Raising a 2-RDM bound without knowing the answer: 9 electrons in 8 orbitals of the vinoxy radical

The vinoxy radical (C₂H₃O, SMILES [CH2]C=O, with its heavy atoms numbered from the left). It lies in the xy plane. Bond lengths in Å: C1–C2 1.41; C2–O 1.23; C1–H4 1.08; C2–H6 1.10. We keep 9 electrons in 8 localized ROHF/6-31G orbitals of the doublet, and freeze the other 14. Filled in the mean field: 1 = σ(C2–H6), 2 = σ(C1–H4), 3 = πz(C2–O), 4 = p(O). Half filled: 5 = pz(C1) − pz(O). Empty: 6 = πz*(C1–C2–O), 7 = σ*(C2–H6), 8 = σ*(C1–H4).

H = Σ h_pq E_pq + ½ Σ (pq|rs)(E_pq E_rs − δ_qr E_ps), where E_pq = a_p†a_q + b_p†b_q, and a and b annihilate up and down electrons. Our bounds are for this finite model, defined by these rounded integrals, with h_pq = h_qp, (pq|rs) = (qp|rs) = (rs|pq) and all others zero. Repulsion integrals under 10 were replaced by their mean field. All energies are in millihartree.
h11 = −3453, h22 = −3180, h33 = −3604, h44 = −3649, h55 = −2925, h66 = −3198, h77 = −2581, h88 = −2251, h12 = 36, h14 = 132, h17 = −365, h18 = 6, h24 = −8, h27 = 7, h28 = −225, h35 = 116, h36 = −96, h47 = −81, h56 = 249, h78 = 53
(11|11) = 696, (11|22) = 220, (11|33) = 362, (11|44) = 303, (11|55) = 274, (11|66) = 432, (11|77) = 640, (11|88) = 223, (22|22) = 694, (22|33) = 236, (22|44) = 215, (22|55) = 441, (22|66) = 288, (22|77) = 223, (22|88) = 644, (33|33) = 535, (33|44) = 549, (33|55) = 308, (33|66) = 485, (33|77) = 368, (33|88) = 232, (44|44) = 757, (44|55) = 282, (44|66) = 451, (44|77) = 320, (44|88) = 210, (55|55) = 479, (55|66) = 354, (55|77) = 273, (55|88) = 429, (66|66) = 515, (66|77) = 431, (66|88) = 285, (77|77) = 636, (77|88) = 225, (88|88) = 649
(13|13) = 14, (16|16) = 31, (17|17) = 159, (25|25) = 36, (28|28) = 158, (34|34) = 24, (35|35) = 56, (36|36) = 134, (37|37) = 10, (46|46) = 12, (47|47) = 20, (56|56) = 73, (58|58) = 21, (67|67) = 22
(11|17) = 13, (11|18) = 30, (11|27) = −16, (11|28) = 35, (11|35) = 16, (11|36) = −103, (11|47) = −40, (11|56) = −38, (22|17) = 34, (22|18) = −18, (22|27) = 26, (22|35) = 54, (22|56) = 92, (33|14) = −16, (33|17) = 76, (33|28) = 24, (33|35) = −76, (33|36) = 51, (33|47) = 33, (33|56) = −92, (44|14) = −18, (44|17) = 50, (44|28) = 12, (44|35) = −118, (44|36) = 134, (44|47) = 76, (44|56) = −110, (55|17) = 42, (55|28) = 93, (55|35) = 45, (55|56) = 73, (66|14) = −13, (66|17) = 103, (66|28) = 47, (66|35) = −21, (66|36) = −30, (66|47) = 11, (66|56) = −55, (66|78) = 10, (77|18) = 27, (77|27) = −16, (77|28) = 34, (77|35) = 11, (77|36) = −92, (77|47) = −38, (77|56) = −41, (88|17) = 33, (88|18) = −18, (88|27) = 23, (88|28) = −16, (88|35) = 53, (88|56) = 89
(13|16) = −21, (13|37) = 10, (13|67) = −15, (14|17) = −20, (16|37) = −15, (16|67) = 23, (17|36) = −36, (17|47) = 11, (17|56) = −14, (17|78) = 12, (25|26) = 17, (25|58) = 24, (25|68) = 12, (26|58) = 11, (28|35) = 20, (28|56) = 32, (28|78) = 10, (34|45) = −10, (34|46) = 15, (35|36) = −64, (35|47) = −22, (35|56) = 49, (36|47) = 37, (36|56) = −22, (37|67) = −13, (47|56) = −14, (58|68) = 11

We want a good lower bound on the energy E of the lowest doublet, and will compare with a trial state only at the end. The variational 2-RDM (two-electron reduced density matrix) lower bound, or bootstrap, is a semidefinite program. Its unknowns are the one- and two-body moments (expectation values), and it minimizes ⟨H⟩ under conditions that the true state meets. The moments that it finds, the minimizer, need not be those of any state. They can be taken real, and averaged over spin rotations and the changes of orbitals' signs that leave H unchanged. For an open shell, averaging over rotations makes the program smaller but the bound weaker. We start with the sum rules ⟨N⟩ = 9, ⟨E_pq N⟩ = 9⟨E_pq⟩ and ⟨S²⟩ = ¾, and with ⟨O†O⟩ ≥ 0 for every O that removes two electrons (the P condition), adds two (Q) or moves one (G). At each step we try further conditions, going on to larger ones, up to a limit, if none gains much. We shortlist them by their results, and from that list keep the cheapest that gains at least three quarters as much as the best.

For orbital 1, say, α1 = a1†a1, β1 = b1†b1, α1′ = 1 − α1, n1 = E11, m1 = 2 − n1, q1 = n1 − 1, S1 is its spin, and z1, s1 and d1 project on zero, single and double occupation. Numbers are computed in floating point unless they are called proved. Proved bounds are rounded outwards. Unproved energies and gains can be off by 1 in their last digit, as we round them so that they add up. Working uses the printed numbers, an expectation value given without working uses the unrounded moments, and a 0 may be a small number rounded.

Step 1. P, Q and G give −18124.498. We show a few of the moments, rounded, in units of 10⁻⁴.
moment | meaning | minimizer
m3 | holes in πz(C2–O) | 1036
n6 | electrons in πz*(C1–C2–O) | 968
q5 | excess electrons in orbital 5 | 309
m3n6 | holes in πz(C2–O) times electrons in πz*(C1–C2–O) | 1594
m1n7 | holes in σ(C2–H6) times electrons in σ*(C2–H6) | 495
m2n8 | holes in σ(C1–H4) times electrons in σ*(C1–H4) | 445
S5·S6 | spin correlation of orbital 5 and πz*(C1–C2–O) | −258
S3·S5 | spin correlation of πz(C2–O) and orbital 5 | −92
S4·S7 | spin correlation of p(O) and σ*(C2–H6) | −47
E63² | a pair from πz(C2–O) to πz*(C1–C2–O) | −3051
E71² | a pair from σ(C2–H6) to σ*(C2–H6) | −2003
E82² | a pair from σ(C1–H4) to σ*(C1–H4) | −1890

Erdahl's T1 condition is ⟨O†O + OO†⟩ ≥ 0 for any sum O of products of three annihilators. The three-body terms cancel. T2 is like T1, but for products of a creator followed by two annihilators. The negative eigenvalues of the whole T1 matrix, over spin orbitals, add up to −2866 in those units, with most weight on products of the orbitals 356 (14%), 167 (6%), 137 (6%) and 258 (5%). Those of T2 add up to −13702, led by 6†36 (5%), 6†56 (5%), 5†36 (3%) and 3†36 (3%).

To find the numbered tests, we scan thousands of simple inequalities at the minimizer, and pick a few that it breaks, favouring short ones with a large estimated gain.

(1) X = α5 + α6 − α3′ takes integer values, so X(X − 1) ≥ 0.
⟨½X(X − 1)⟩ = ⟨α3′ − α3′α5 − α3′α6 + α5α6⟩ = 518 − 362 − 393 + 174 = −63, which is impossible.

(2) The spin of p(O) can couple to σ*(C2–H6) only while that holds one electron, and S4·S7 is −¾ in a singlet and ¼ in a triplet. So S4·S7 ≥ −¾ s7.
⟨¾ s7 + S4·S7⟩ = ¾(33) + (−47) = −22.25, which is impossible.

T2′ extends T2 by letting each of its two squares add its own single annihilators, on any of the same orbitals, to O. Braces limit O to some orbitals. Three sets in braces give the orbitals for each of O's three factors. Doublet or quartet limits O to that spin.
A condition's cost is its number of Lagrange multipliers: one for an equation or inequality, and r(r + 1)/2 for each spin block with r rows, which makes 6304 for P, Q and G. Its least eigenvalue is that of its matrix at the current minimizer, in the moments' units, with a row for each distinct product of operators. Its gain is the rise in the bound when we add it and solve again.
To search for good orbitals for a type of condition, we estimate the gains of many choices, solve with up to three of the most promising, and list the best. Other candidates may just take the orbitals of a numbered test. In all we solve with 13 conditions, and list 8.
condition | cost | least eigenvalue | gain
(1) alone | 1 | – | 0.713
(2) alone | 1 | – | 0.237
T1 on {3,5,6} | 37 | −66 | 1.684
(1) for every choice of orbitals | 56 | – | 1.093
T2 on {3,5,6}†{5}{3,6} | 99 | −131 | 1.763
T2′ on {3,6}†{5}{3,6} | 115 | −123 | 1.394
T1 on {1,3,5,6} | 220 | −73 | 2.031
quartet T2 on {1,3,5,6}†{3,6,7}{5,6,7} | 300 | −173 | 2.330
We keep T2 on {3,5,6}†{5}{3,6}, and the bound rises to −18122.735.

Step 2. From here on we mostly pick moments that have changed a lot, or that a test below depends on.
moment | meaning | last minimizer | minimizer
d6 | πz*(C1–C2–O) doubly occupied | 395 | 309
n7 | electrons in σ*(C2–H6) | 264 | 257
S5·S6 | spin correlation of orbital 5 and πz*(C1–C2–O) | −258 | −194
S6·S7 | spin correlation of πz*(C1–C2–O) and σ*(C2–H6) | −12 | −29
E61E73 | electrons from σ(C2–H6) to πz*(C1–C2–O) and from πz(C2–O) to σ*(C2–H6) | 575 | 794

The negative eigenvalues of T1 add up to −2640, led by 167 (8%), 137 (8%), 258 (7%) and 147 (6%). Those of T2 add up to −13194, led by 6†17 (3%), 7†67 (2%), 3†17 (2%) and 7†37 (2%).

(3) The spin of σ*(C2–H6) can't pair fully with p(O) and πz*(C1–C2–O) at once. They have spin j ≤ 1, and its product with a spin ½ is at least −(j + 1)/2. So S7·(S4 + S6) ≥ −s7.
⟨s7 + S4·S7 + S6·S7⟩ = 39 + (−51) + (−29) = −41, which is impossible.

(4) W = 2 S4·S7 + S6·S7 vanishes unless σ*(C2–H6) has an unpaired electron. If only orbital 4 has one too, W ≥ −3/2, and if only 6 has, W ≥ −¾. If both have, W is ¾ in the quartet and −¾ ± ½√3 in the doublets. So, rounding down, W ≥ −(13/8) s7.
⟨(13/8) s7 + 2 S4·S7 + S6·S7⟩ = (13/8)(39) + 2(−51) + (−29) ≈ −68, which is impossible.

We can ask that a few orbitals have a positive reduced density matrix, with only the electron numbers and spins that the other orbitals can complete. Its higher moments are new unknowns, shared with any other condition on those orbitals. A density matrix has a row for each allowed state. Higher moments are chosen to make the least eigenvalue as large as possible, even where kept conditions share them.
We solve with 11 conditions, and list 7.
condition | cost | least eigenvalue | gain
(3) alone | 1 | – | 0.454
density matrix of {2,5,8} | 105 | −3.6 | 1.615
T1 on {1}{1,4,6,7}{3,4,6,7} | 211 | −46 | 1.942
T1 on {2,5,6,8} | 220 | −46 | 2.010
quartet T2 on {1,3,5,6}†{3,6,7}{5,6,7} | 300 | −44 | 0.605
(4) for every choice of orbitals | 336 | – | 0.688
quartet T2 on {1,3,4,6,7}†{1,4,7}{3,4,7} | 465 | −38 | 1.809
We keep the density matrix of {2,5,8}, and the bound rises to −18121.120.

Step 3.
moment | meaning | last minimizer | minimizer
m4n7 | holes in p(O) times electrons in σ*(C2–H6) | 234 | 235
S2·S3 | spin correlation of σ(C1–H4) and πz(C2–O) | 3 | 28
S6·S7 | spin correlation of πz*(C1–C2–O) and σ*(C2–H6) | −29 | −30
S6·S8 | spin correlation of πz*(C1–C2–O) and σ*(C1–H4) | −4 | −22
E65 | an electron from orbital 5 to πz*(C1–C2–O) | −855 | −782

The negative eigenvalues of T1 add up to −2569, led by 167 (8%), 137 (8%), 356 (6%) and 147 (6%). Those of T2 add up to −12322, led by 6†17 (3%), 7†67 (2%), 3†17 (2%) and 7†37 (2%).

(5) X = α1′ + β4′ − β7 takes integer values, so X(X − 1) ≥ 0.
⟨½X(X − 1)⟩ = ⟨β7 + α1′β4′ − α1′β7 − β4′β7⟩ = 129 + 48 − 119 − 76 = −18, which is impossible.

(6) The spin of σ*(C2–H6) can't pair fully with σ(C1–H4), p(O) and πz*(C1–C2–O) at once. They have spin j ≤ 3/2. So S7·(S2 + S4 + S6) ≥ −(5/4) s7.
⟨(5/4) s7 + S2·S7 + S4·S7 + S6·S7⟩ = (5/4)(40) + (−2) + (−51) + (−30) = −33, which is impossible.

We solve with 13 conditions, and list 9.
condition | cost | least eigenvalue | gain
(6) alone | 1 | – | 0.123
density matrix of {1,4,7} | 105 | −5.2 | 1.892
(5) for every choice of orbitals | 168 | – | 0.367
T1 on {2,5,6,8} | 220 | −43 | 0.990
T1 on {1,4,6,7} | 220 | −33 | 1.667
T2 on {3,5,6}†{1,7}{4,7} | 276 | −54 | 1.897
T1 on {1,7}{1,4,7}{1,3,4,5,6} | 583 | −65 | 3.650
quartet T2 on {1,3,4,7}†{1,4,6,7}{3,4,6,7} | 820 | −40 | 1.696
density matrix of {2,4,6,7} | 944 | −0.44 | 0.527
We keep T1 on {1,7}{1,4,7}{1,3,4,5,6}, and the bound rises to −18117.470.

Step 4.
moment | meaning | last minimizer | minimizer
m4 | holes in p(O) | 194 | 96
z1 | σ(C2–H6) empty | 125 | 104
m1m4 | holes in σ(C2–H6) times holes in p(O) | 201 | 46
m3n8 | holes in πz(C2–O) times electrons in σ*(C1–H4) | 176 | 240
E74E36 | electrons from p(O) to σ*(C2–H6) and from πz*(C1–C2–O) to πz(C2–O) | 320 | 211

The negative eigenvalues of T1 add up to −2282, led by 356 (7%), 238 (6%), 167 (6%) and 258 (5%). Those of T2 add up to −9803, led by 6†38 (3%), 6†56 (2%), 6†36 (2%) and 6†28 (2%).

(7) X = m1 + m4 − n7, or 4 less the electrons in σ(C2–H6), p(O) and σ*(C2–H6), takes integer values, so X² ≥ X.
⟨X⟩ = ⟨m1 + m4 − n7⟩ = 247 + 96 − 255 = 88
⟨X²⟩ = ⟨m1 + m4 + n7 + 2 z1 + 2 z4 + 2 d7 + 2 m1m4 − 2 m1n7 − 2 m4n7⟩ = 247 + 96 + 255 + 2(104) + 2(4) + 2(93) + 2(46) − 2(421) − 2(96) = 58
⟨½X(X − 1)⟩ = ½(58) − ½(88) = −15, which is impossible.

(8) This tests the spins and occupations of σ(C1–H4), πz(C2–O) and σ*(C1–H4) with the T1 operators u = a2b3a8 and v = a2a3b8, writing (u,v) for ⟨u†v + vu†⟩.
(u,u) = ⟨α2β3α8 + α2′β3′α8′⟩ = ⟨α8 + α2′β3′ − α2′α8 − β3′α8⟩ = 110 + 46 − 103 − 70 = −17, which is already impossible
(v,v) = ⟨α2α3β8 + α2′α3′β8′⟩ = ⟨β8 + α2′α3′ − α2′β8 − α3′β8⟩ = 110 + 59 − 103 − 70 = −4, which is already impossible
(u,v) = ⟨−a3†b8†b3a8⟩ = 20
For O = 2u − v, (O,O) = 4(−17) + (−4) − 4(20) = −152, which is impossible.

We solve with 14 conditions, and list 9.
condition | cost | least eigenvalue | gain
(7) alone | 1 | – | 0.064
(8) with any coefficients | 3 | −31 | 0.057
(7) for every choice of orbitals | 56 | – | 0.073
T2 on {3,5,6}†{1,7}{4,7} | 276 | −6.4 | 0.048
quartet T2 on {2,5,6,8} | 300 | −21 | 0.504
T2′ on {2,8}†{2,5,8}{2,6,8} | 744 | −50 | 0.900
T1 on {2,8}{2,5,7,8}{1,2,5,6,8} | 925 | −47 | 1.418
density matrix of {3,5,6,7} | 944 | −1.6 | 2.205
T2 on {2,8}†{2,3,5,6}{3,5,6,8} | 1291 | −57 | 0.950
The last addition has cut the gain of T2 on {3,5,6}†{1,7}{4,7} from 1.897 to 0.048. We keep the density matrix of {3,5,6,7}, and the bound rises to −18115.265.

Step 5.
moment | meaning | last minimizer | minimizer
m1 | holes in σ(C2–H6) | 247 | 229
m1m3 | holes in σ(C2–H6) times holes in πz(C2–O) | 219 | 109
m3n7 | holes in πz(C2–O) times electrons in σ*(C2–H6) | 224 | 125
n7n8 | electrons in σ*(C2–H6) times electrons in σ*(C1–H4) | 54 | 46
E63E65 | electrons from πz(C2–O) to πz*(C1–C2–O) and from orbital 5 to πz*(C1–C2–O) | −227 | −116

The negative eigenvalues of T1 add up to −1551, led by 258 (8%), 238 (7%), 167 (6%) and 178 (6%). Those of T2 add up to −6871, led by 6†28 (3%), 6†38 (3%), 5†28 (3%) and 3†17 (2%).

(9) This tests the amplitude for moving an electron from σ(C2–H6) to σ(C1–H4) with the T1 operators u = a1a7a8 and v = a2a7a8.
(u,u) = ⟨α1α7α8 + α1′α7′α8′⟩ = ⟨α1′ − α1′α7 − α1′α8 + α7α8⟩ = 115 − 102 − 24 + 10 = −1, which is already impossible
(v,v) = ⟨α2α7α8 + α2′α7′α8′⟩ = ⟨α2′ − α2′α7 − α2′α8 + α7α8⟩ = 116 − 15 − 102 + 10 = 9
(u,v) = ⟨−a2†a1 + a2†a1α7 + a2†a1α8⟩ = −(−25) + (−2) + (−3) = 20
For O = u − v, (O,O) = −1 + 9 − 2(20) = −32, which is impossible.

Three-positivity is ⟨O†O⟩ ≥ 0 for every O with terms of degree one and three, with the three-body moments as new unknowns.
We solve with 13 conditions, and list 8.
condition | cost | least eigenvalue | gain
(9) with any coefficients | 3 | −16 | 0.051
density matrix of {1,7,8} | 105 | −1.1 | 0.102
T1 on {1,2,7,8} | 220 | −17 | 0.146
T2′ on {2,8}†{2,8}{5,6} | 336 | −49 | 0.763
T1 on {1,2,5,6,8} | 875 | −43 | 1.029
T1 on {2,8}{2,5,7,8}{1,2,5,6,8} | 925 | −44 | 1.403
three-positivity on {1,7,8} | 1094 | −8.8 | 0.087
quartet T2 on {2,5,6,7,8}†{1,5,6,8}{2,5,6,8} | 1275 | −27 | 0.699
We keep T1 on {2,8}{2,5,7,8}{1,2,5,6,8}, and the bound rises to −18113.862.

Step 6.
moment | meaning | last minimizer | minimizer
n8 | electrons in σ*(C1–H4) | 219 | 199
m2m3 | holes in σ(C1–H4) times holes in πz(C2–O) | 181 | 92
n6n8 | electrons in πz*(C1–C2–O) times electrons in σ*(C1–H4) | 288 | 167
n7n8 | electrons in σ*(C2–H6) times electrons in σ*(C1–H4) | 46 | 142
E53 | an electron from πz(C2–O) to orbital 5 | 1286 | 1315

The negative eigenvalues of T1 add up to −957, led by 238 (10%), 167 (6%), 258 (6%) and 157 (6%). Those of T2 add up to −4924, led by 6†17 (3%), 3†17 (3%), 5†28 (3%) and 6†28 (3%).

(10) X = α2′ + β2′ + α3′ − α8 − β8 takes integer values, so X(X − 1) ≥ 0.
⟨½X(X − 1)⟩ = ⟨α8 + β8 + α2′β2′ + α2′α3′ + β2′α3′ − α2′α8 − β2′α8 − α2′β8 − β2′β8 − α3′α8 − α3′β8 + α8β8⟩ = 99 + 99 + 92 + 26 + 20 − 93 − 91 − 91 − 93 − 26 − 36 + 81 = −13, which is impossible.

We solve with 19 conditions, and list 11.
condition | cost | least eigenvalue | gain
density matrix of {2,3,8} | 105 | −1.1 | 0.080
T1 on {1,2,5,6,8} | 875 | −6.3 | 0.008
T1 on {1,3,4,6,7} | 875 | −10 | 0.255
T2′ on {2,5,8}†{2,8}{2,5,6,8} | 1110 | −9.6 | 0.210
quartet T2 on {1,3,4,6,7,8}†{1,6,7,8}{2,6,7,8} | 1830 | −13 | 0.129
T1 on {1,3,4,6,7,8} | 2695 | −17 | 0.408
T2′ on {2,5,6,8} | 2928 | −17 | 0.326
quartet T2 on {1,2,3,4,6,7,8}†{1,5,6,7,8}{2,5,6,7,8} | 5565 | −23 | 0.287
T2 on {1,3,6,7,8}†{1,4}{3,4,6,7,8} | 5595 | −15 | 0.324
T1 on {1,3,4,5,6,7,8} | 6958 | −22 | 0.666
T2′ on {1,3,4,6,7} | 10455 | −36 | 1.344
We keep T2′ on {1,3,4,6,7}, and the bound rises to −18112.518.

Step 7.
moment | meaning | last minimizer | minimizer
m4 | holes in p(O) | 109 | 80
m2m4 | holes in σ(C1–H4) times holes in p(O) | 64 | 15
m3n8 | holes in πz(C2–O) times electrons in σ*(C1–H4) | 123 | 137
S3·S8 | spin correlation of πz(C2–O) and σ*(C1–H4) | 15 | 26
E63² | a pair from πz(C2–O) to πz*(C1–C2–O) | −2836 | −2867

The negative eigenvalues of T1 add up to −846, led by 238 (12%), 258 (8%), 167 (4%) and 356 (4%). Those of T2 add up to −4523, led by 5†28 (3%), 6†28 (2%), 8†28 (2%) and 8†58 (2%).

(11) This tests the spins and occupations of σ(C1–H4), πz(C2–O) and σ*(C1–H4) with the T1 operators u = a2b3a8, v = a2a3b8 and w = b2a5a8.
(u,u) = ⟨α2β3α8 + α2′β3′α8′⟩ = ⟨α8 + α2′β3′ − α2′α8 − β3′α8⟩ = 99 + 25 − 92 − 43 = −11, which is already impossible
(v,v) = ⟨α2α3β8 + α2′α3′β8′⟩ = ⟨β8 + α2′α3′ − α2′β8 − α3′β8⟩ = 99 + 36 − 90 − 43 = 2
(w,w) = ⟨β2α5α8 + β2′α5′α8′⟩ = ⟨β2′ − β2′α5 − β2′α8 + α5α8⟩ = 106 − 54 − 90 + 49 = 11
(u,v) = ⟨−a3†b8†b3a8⟩ = 17
(u,w) = ⟨−a5†b2†b3a2⟩ = −11
(v,w) = 0
For O = 2u − v + w, (O,O) = 4(−11) + 2 + 11 − 4(17) + 4(−11) − 2(0) = −143, which is impossible.

We solve with 7 conditions, and list 6.
condition | cost | least eigenvalue | gain
(11) alone | 1 | – | 0.021
T1 on {2}{8}{3,5} | 13 | −28 | 0.067
T1 on {1,2,3,7}{1,2,5,6,7}{2,3,6,7,8} | 5060 | −37 | 0.324
T1 on {1,3,4,5,6,7,8} | 6958 | −22 | 0.177
T2′ on {2,3,4,5,6,8}†{3,5,6,8}{2,3,5,6,8} | 14076 | −61 | 0.545
all of T1 | 15792 | −40 | 0.831
We keep all of T1, and the bound rises to −18111.687.

We stop here, as the conditions' gains have become small next to their total so far.

How much is still missing? The bound has risen by 12.811, while the sum of T2's negative eigenvalues, in units of 10⁻⁴, has gone from −13702 to −624. But that sum can't see what T2 itself misses, so a small one doesn't mean a small gap. To know, we need an upper bound.
A configuration lists the number of electrons in each orbital. The upper bound comes from a trial state, here the lowest doublet eigenvector, at −18109.138. Its main configurations, with their weights rounded down, are 22221000 90.7%, 22121100 2.8%, 22021200 2.1%, 22122000 1.1%, 02221020 0.73%, 20221002 0.70%. So the gap was 15.360 and is now 2.549, with 83% of it closed.

These seven additions cost 28903. Leaving out each addition in turn would lose 0.000, 0.013, 0.000, 0.517, 0.000, 0.929 and 0.831. So T1 on {2,8}{2,5,7,8}{1,2,5,6,8}, for one, could now be dropped. For comparison, P, Q and G would leave 4.275 with all of T1 at a cost of 15792, or 0.341 with all of T2′ at a cost of 164856.

For the member of the multiplet with Sz = S, which S₊ annihilates, instead of the average over rotations, P, Q and G alone would cost 18200 and leave an energy gap of 7.398.

For the conditions that we kept, the Lagrange multipliers write H as a constant plus terms with nonnegative expectation values (a sum-of-squares certificate, too long to print). Rounding them and the trial state, checking in exact arithmetic and rounding the result outwards proves −18111.688 ≤ E ≤ −18109.137.
Evaluating the certificate in the trial state shows where the remaining gap is, rounded so as to add up: 0.074 in P, 0.145 in Q, 0.828 in G, 0.017 in the density matrix of {2,5,8}, 0.373 in the density matrix of {3,5,6,7}, 0.284 in T2′ on {1,3,4,6,7} and 0.828 in all of T1. The other conditions have under 0.001 each.